Which of P, Q, G, T1 and T2 are needed: 6 electrons in 7 orbitals of the molecule BC(C)O with its B–C2 bond stretched to 3.80 Å

The molecule C₂H₇BO (SMILES BC(C)O, with its heavy atoms numbered from the left), with its B–C2 bond stretched from 1.58 to 3.80 Å. Bond lengths in Å: B–H6 1.17; C2–H7 1.10. We keep 6 electrons in 7 localized RHF/cc-pVDZ orbitals, and freeze the other 26. Filled in the mean field: 1 = σ(C2–H7), 2 = σ(B–H6), 3 = σ(B–C2). Empty: 4 = σ*(B–C2), 5 = p(B), 6 = σ*(C2–H7), 7 = σ*(B–H6).

H = Σ h_pq E_pq + ½ Σ (pq|rs)(E_pq E_rs − δ_qr E_ps), where E_pq = a_p†a_q + b_p†b_q, and a and b annihilate up and down electrons. Our bounds are for this finite model, defined by these rounded integrals, with h_pq = h_qp, (pq|rs) = (qp|rs) = (rs|pq) and all others zero. Repulsion integrals under 8 were replaced by their mean field. All energies are in millihartree.
h11 = −2220, h22 = −1951, h33 = −1655, h44 = −1622, h55 = −1456, h66 = −1320, h77 = −1133, h13 = −35, h14 = 7, h16 = −122, h23 = −30, h24 = −25, h27 = −37, h34 = 108, h36 = −46, h37 = −33, h46 = 38, h47 = −43, h56 = 2, h57 = 1, h67 = 2
(11|11) = 711, (11|22) = 115, (11|33) = 297, (11|44) = 317, (11|55) = 128, (11|66) = 640, (11|77) = 118, (22|22) = 642, (22|33) = 238, (22|44) = 258, (22|55) = 413, (22|66) = 114, (22|77) = 586, (33|33) = 348, (33|44) = 350, (33|55) = 266, (33|66) = 293, (33|77) = 244, (44|44) = 375, (44|55) = 286, (44|66) = 315, (44|77) = 265, (55|55) = 481, (55|66) = 126, (55|77) = 415, (66|66) = 631, (66|77) = 117, (77|77) = 583
(13|13) = 17, (14|14) = 19, (16|16) = 153, (23|23) = 11, (24|24) = 16, (25|25) = 38, (27|27) = 132, (34|34) = 155, (35|35) = 17, (36|36) = 15, (37|37) = 13, (45|45) = 17, (46|46) = 17, (47|47) = 15, (57|57) = 29
(11|13) = −12, (11|14) = 15, (11|16) = 16, (11|24) = 11, (11|27) = 8, (11|34) = −146, (11|36) = 33, (11|37) = −10, (22|23) = −9, (22|24) = −22, (22|27) = −43, (22|34) = 107, (22|37) = 35, (22|47) = 10, (33|13) = 18, (33|14) = −16, (33|16) = 53, (33|23) = 12, (33|24) = 18, (33|27) = 32, (33|34) = −34, (44|13) = 14, (44|14) = −13, (44|16) = 67, (44|23) = 10, (44|24) = 16, (44|27) = 40, (44|34) = −36, (55|23) = 13, (55|27) = 72, (55|34) = 120, (55|47) = −11, (66|13) = −12, (66|14) = 14, (66|24) = 11, (66|27) = 8, (66|34) = −145, (66|36) = 26, (66|37) = −9, (66|47) = 8, (77|23) = −8, (77|24) = −19, (77|27) = −49, (77|34) = 110, (77|37) = 29
(13|14) = −18, (13|16) = 19, (13|34) = −10, (13|46) = −10, (14|16) = −10, (14|36) = −8, (14|46) = 13, (16|34) = −46, (16|36) = −14, (16|46) = 11, (23|24) = 13, (23|27) = 18, (23|34) = 12, (24|27) = 13, (24|47) = 9, (25|35) = 13, (25|45) = 10, (25|57) = 30, (27|34) = 24, (27|37) = −12, (27|47) = −12, (34|37) = 8, (34|46) = −8, (35|45) = 16, (35|57) = 10, (36|46) = −14, (37|47) = 12

We want the energy E of the lowest singlet to within 1. In which order should the standard conditions be added, and which make others redundant? The variational 2-RDM (two-electron reduced density matrix) lower bound, or bootstrap, is a semidefinite program. Its unknowns are the one- and two-body moments (expectation values), and it minimizes ⟨H⟩ under conditions that the true state meets. The moments that it finds, the minimizer, need not be those of any state. They can be taken real, and averaged over spin rotations. They obey the sum rules ⟨N⟩ = 6, ⟨E_pq N⟩ = 6⟨E_pq⟩ and ⟨S²⟩ = 0, with ⟨b_p†a_q S₊⟩ = 0 since S₊ = Σ a_p†b_p annihilates a singlet. The usual conditions are ⟨O†O⟩ ≥ 0 for every O that removes two electrons (the P condition), adds two (Q) or moves one (G), and each splits into a singlet and a triplet block by the spin of O. We start with Q alone. We leave aside doublet T2, which is by far the largest block. At each step we try several further conditions, and keep the cheapest that meets the target, or else the cheapest that gains at least two thirds as much as the best.

For orbital 1, say, α1 = a1†a1, β1 = b1†b1, α1′ = 1 − α1, n1 = E11, m1 = 2 − n1, S1 is its spin, and z1, s1 and d1 project on zero, single and double occupation. A configuration lists the number of electrons in each orbital. The upper bound comes from a truncated configuration-interaction (CI) trial state, here multireference CISD (up to two electrons moved from 2220000 or 2202000), at −7515.524. Its main configurations, with their weights rounded down, are 2220000 78.5%, 2202000 19.1%, 0220020 0.61%, 2020002 0.50%, 0202020 0.15%, 2201001 0.15%. We build several such states with the help of full CI, which is affordable here, and pick one with a small error. Full CI also guides the search, by showing how much is left to gain. Numbers are computed in floating point unless they are called proved. Proved bounds are rounded outwards. Unproved energies and gains can be off by 1 in their last digit, as we round them so that they add up. Working uses the printed numbers, an expectation value given without working uses the unrounded moments, and a 0 may be a small number rounded.

Step 1. Q alone gives −13888.482, which leaves a gap of 6372.958. We show a few of the moments, rounded, in units of 10⁻³. We mostly pick ones that differ a lot from the trial state's, or that a test below depends on.
moment | meaning | trial state | minimizer
d6 | σ*(C2–H7) doubly occupied | 8 | −2914
d7 | σ*(B–H6) doubly occupied | 7 | −2927
n5n7 | electrons in p(B) times electrons in σ*(B–H6) | 0 | −3854
n6n7 | electrons in σ*(C2–H7) times electrons in σ*(B–H6) | 0 | 15215
S6·S7 | spin correlation of σ*(C2–H7) and σ*(B–H6) | 0 | −2882
E61 | an electron from σ(C2–H7) to σ*(C2–H7) | −8 | −562
E72 | an electron from σ(B–H6) to σ*(B–H6) | −1 | −487
Against the trial state, the minimizer changes the terms of H that move no electrons by −6265.24. Among the others, it saves most on moving an electron from σ(C2–H7) to σ*(C2–H7) (−136.39), then an electron from σ(B–H6) to σ*(B–H6) (−93.16), then an electron from σ*(B–C2) to σ*(B–H6) (−44.18).

To find the numbered tests, we scan thousands of simple inequalities at the minimizer, and pick a few that it breaks, favouring short ones with a large estimated gain.

(1) This tests a diagonal element of P on σ*(C2–H7), with u = a6b6.
⟨u†u⟩ = ⟨α6β6⟩ = −2914, which is impossible. The trial state gives 7.9.

(2) X = n5 + n7, the electrons in p(B) and σ*(B–H6), takes integer values, so X² ≥ X.
⟨X⟩ = ⟨n5 + n7⟩ = 2000 + (−1927) = 73
⟨X²⟩ = ⟨n5 + n7 + 2 d5 + 2 d7 + 2 n5n7⟩ = 2000 + (−1927) + 2(1000) + 2(−2927) + 2(−3854) = −11489
⟨½X(X − 1)⟩ = ½(−11489) − ½(73) = −5781, which is impossible. The trial state gives 9.2.

Erdahl's T1 condition is ⟨O†O + OO†⟩ ≥ 0 for any sum O of products of three annihilators. The three-body terms cancel. T2 is like T1, but for products of a creator followed by two annihilators. Doublet or quartet limits O to that spin.
A condition's cost is its number of Lagrange multipliers: one for an equation or inequality, and r(r + 1)/2 for each spin block with r rows, which makes 3724 for P, Q and G. Its least eigenvalue is that of its matrix at the current minimizer, in the moments' units, with a row for each distinct product of operators. Its gain is the rise in the bound when we add it and solve again.
condition | cost | least eigenvalue | gain
singlet P | 406 | −2999 | 4775.513
triplet P | 231 | −1000 | 4337.529
singlet G | 1225 | −11998 | 6338.419
triplet G | 1225 | −5999 | 5052.164
doublet T1 | 6328 | −3000 | 5697.998
quartet T1 | 630 | −1000 | 4035.953
quartet T2 | 10878 | −5999 | 5980.697
We keep triplet P, and the gap falls to 2035.429.

Step 2.
moment | meaning | trial state | minimizer
d6 | σ*(C2–H7) doubly occupied | 8 | −994
d7 | σ*(B–H6) doubly occupied | 7 | −990
S4·S7 | spin correlation of σ*(B–C2) and σ*(B–H6) | −1 | −1742
S5·S6 | spin correlation of p(B) and σ*(C2–H7) | 0 | −2908
E43 | an electron from σ(B–C2) to σ*(B–C2) | −3 | 972

(3) This tests a diagonal element of T1 on σ(C2–H7) and σ*(C2–H7), with u = a1a6b6, writing (u,v) for ⟨u†v + vu†⟩.
(u,u) = ⟨α1α6β6 + α1′α6′β6′⟩ = ⟨α1′ − α1′α6 − α1′β6 + α6β6⟩ = 3 − 2 − 2 + (−994) = −995, which is impossible. The trial state gives 0.3.

(4) This tests a diagonal element of P on σ*(B–H6), with u = a7b7.
⟨u†u⟩ = ⟨α7β7⟩ = −990, which is impossible. The trial state gives 6.6.

condition | cost | least eigenvalue | gain
singlet P | 406 | −1000 | 1337.048
singlet G | 1225 | −2992 | 2010.998
triplet G | 1225 | −1954 | 1175.967
doublet T1 | 6328 | −999 | 1984.109
quartet T1 | 630 | −2.6 | 0.391
quartet T2 | 10878 | −1955 | 1910.100
The last addition has cut the gain of quartet T1 from 4035.953 to 0.391. We keep singlet G, and the gap falls to 24.431.

Step 3.
moment | meaning | trial state | minimizer
d5 | p(B) doubly occupied | 3 | −38
n5 | electrons in p(B) | 5 | 114
S1·S2 | spin correlation of σ(C2–H7) and σ(B–H6) | 0 | 5
S4·S5 | spin correlation of σ*(B–C2) and p(B) | 0 | −74
E72² | a pair from σ(B–H6) to σ*(B–H6) | −157 | −238

(5) This tests a diagonal element of T1 on σ(B–H6) and p(B), with u = a2a5b5.
(u,u) = ⟨α2α5β5 + α2′α5′β5′⟩ = ⟨α2′ − α2′α5 − α2′β5 + α5β5⟩ = 11 − 8 − 10 + (−38) = −45, which is impossible. The trial state gives 8.

(6) The spin of σ(C2–H7) can couple to σ(B–H6) only while that holds one electron, and S1·S2 is −¾ in a singlet and ¼ in a triplet. So S1·S2 ≤ ¼ s2.
⟨¼ s2 − S1·S2⟩ = ¼(−14) − 5 = −8.5, which is impossible. The trial state gives 0.6.

condition | cost | least eigenvalue | gain
singlet P | 406 | −244 | 14.726
triplet G | 1225 | −79 | 13.860
doublet T1 | 6328 | −245 | 19.405
quartet T1 | 630 | −6.6 | 2.821
quartet T2 | 10878 | −222 | 21.151
The last addition has raised the gain of quartet T1 from 0.391 to 2.821. We keep singlet P, and the gap falls to 9.705.

Step 4. The unit is now 10⁻⁴.
moment | meaning | trial state | minimizer
n5 | electrons in p(B) | 53 | 191
z2 | σ(B–H6) empty | 79 | 150
m2n5 | holes in σ(B–H6) times electrons in p(B) | 74 | 359
S4·S6 | spin correlation of σ*(B–C2) and σ*(C2–H7) | −18 | −86
E72² | a pair from σ(B–H6) to σ*(B–H6) | −1566 | −2002
Against the trial state, the minimizer changes the terms of H that move no electrons by +12.16. Among the others, it saves most on moving a pair from σ(B–H6) to σ*(B–H6) (−5.76), then a pair from σ(C2–H7) to σ*(C2–H7) (−3.33), then two electrons from σ(C2–H7) and σ(B–C2) to σ*(B–C2) and σ*(C2–H7) (−2.93).
With K = n4 + n5 + n6 + n7 electrons excited, ⟨K(K − 1)⟩/⟨K⟩ would be 1 for double excitations alone. It is 1.06 in the trial state and 1.37 in the minimizer, whose excitations come in larger bunches.

(7) This tests the spins and occupations of σ(B–H6), p(B) and σ*(B–H6) with the T1 operators u = a2a5b7 and v = b2a5a7.
(u,u) = ⟨α2α5β7 + α2′α5′β7′⟩ = ⟨α2′ − α2′α5 − α2′β7 + α5β7⟩ = 101 − 89 − 65 + 9 = −44, which is already impossible
(v,v) = ⟨β2α5α7 + β2′α5′α7′⟩ = ⟨β2′ − β2′α5 − β2′α7 + α5α7⟩ = 101 − 90 − 65 + 16 = −38, which is already impossible
(u,v) = ⟨−a2†b7†b2a7⟩ = −26
For O = u + v, (O,O) = −44 + (−38) + 2(−26) = −134, which is impossible. The trial state gives 8.8.

(8) W = S2·S7 − S2·S6 vanishes unless σ(B–H6) has an unpaired electron. If only orbital 7 has one too, W ≥ −¾, and if only 6 has, W ≥ −¼. If both have, W is 0 in the quartet and ±½√3 in the doublets. So, rounding down, W ≥ −⅞ s2.
⟨⅞ s2 + S2·S7 − S2·S6⟩ = ⅞(−97) + (−38) − 48 ≈ −171, which is impossible. The trial state gives 18.6.

condition | cost | least eigenvalue | gain
triplet G | 1225 | −217 | 6.139
doublet T1 | 6328 | −212 | 7.394
quartet T1 | 630 | −68 | 3.114
quartet T2 | 10878 | −279 | 8.425
We keep triplet G, and the gap falls to 3.566.

Step 5.
moment | meaning | trial state | minimizer
d5 | p(B) doubly occupied | 27 | 64
z2 | σ(B–H6) empty | 79 | 99
m1m2 | holes in σ(C2–H7) times holes in σ(B–H6) | 0 | 168
m2n6 | holes in σ(B–H6) times electrons in σ*(C2–H7) | 0 | 180
E41E63 | electrons from σ(C2–H7) to σ*(B–C2) and from σ(B–C2) to σ*(C2–H7) | 164 | 416
⟨K(K − 1)⟩/⟨K⟩ is 1.25, against 1.06 in the trial state.

(9) This tests the amplitude for moving two electrons from σ(B–H6) and σ(B–C2) to p(B) with the T2 operators u = b2†a2a5, v = b5†a2a3 and w = b5†a2a4.
(u,u) = ⟨α2β2′α5 + α2′β2α5′⟩ = ⟨α2′ − α2′β2′ − α2′α5 + β2′α5⟩ = 104 − 99 − 52 + 51 = 4
(v,v) = ⟨α2α3β5′ + α2′α3′β5⟩ = ⟨1 − α2′ − α3′ − β5 + α2′α3′ + α2′β5 + α3′β5⟩ = 10000 − 104 − 2026 − 69 + 65 + 51 + 52 = 7969
(w,w) = ⟨α2α4β5′ + α2′α4′β5⟩ = ⟨α4 − α2′α4 + α2′β5 − α4β5⟩ = 1970 − 34 + 51 − 16 = 1971
(u,v) = ⟨−a5†b5†b2a3⟩ = 332
(u,w) = ⟨−a5†b5†b2a4⟩ = 96
(v,w) = ⟨a4†a3 − a4†a3α2′ − a4†a3β5⟩ = −30 − (−9) − (−13) = −8
For O = 20u − v − w, (O,O) = 400(4) + 7969 + 1971 − 40(332) − 40(96) + 2(−8) = −5596, which is impossible. The trial state gives 4102.

(10) The spin of σ(B–C2) can couple to p(B) only while that holds one electron. So S3·S5 ≥ −¾ s5.
⟨¾ s5 + S3·S5⟩ = ¾(10) + (−14) = −6.5, which is impossible. The trial state gives 0.

condition | cost | least eigenvalue | gain
doublet T1 | 6328 | −45 | 2.022
quartet T1 | 630 | −18 | 0.270
quartet T2 | 10878 | −46 | 2.287
We keep doublet T1, and the gap falls to 1.544.

We stop here, at our limit of five steps.

The bound falls short of the target.

T2′ extends T2 by letting each of its two squares add its own single annihilators, on any of the same orbitals, to O.
We are left with singlet Q, triplet Q, triplet P, singlet G, singlet P, triplet G and doublet T1, which cost 10052 and leave 1.544. For comparison, P, Q and G leave 3.566, and all nine blocks leave 0.918. Adding all of T2′ to those, at a cost of 74781, would leave 0.482.

For the conditions that we kept, the Lagrange multipliers write H as a constant plus terms with nonnegative expectation values (a sum-of-squares certificate, too long to print). Rounding them and the trial state, checking in exact arithmetic and rounding the result outwards proves −7517.068 ≤ E ≤ −7515.523.
Evaluating the certificate in the trial state shows where the remaining gap is, rounded so as to add up: 0.019 in singlet Q, 0.035 in triplet P, 0.396 in singlet G, 0.240 in singlet P, 0.340 in triplet G and 0.514 in doublet T1. The other condition has under 0.001. Full CI gives −7515.977, so 0.453 of the gap is the trial state's own error.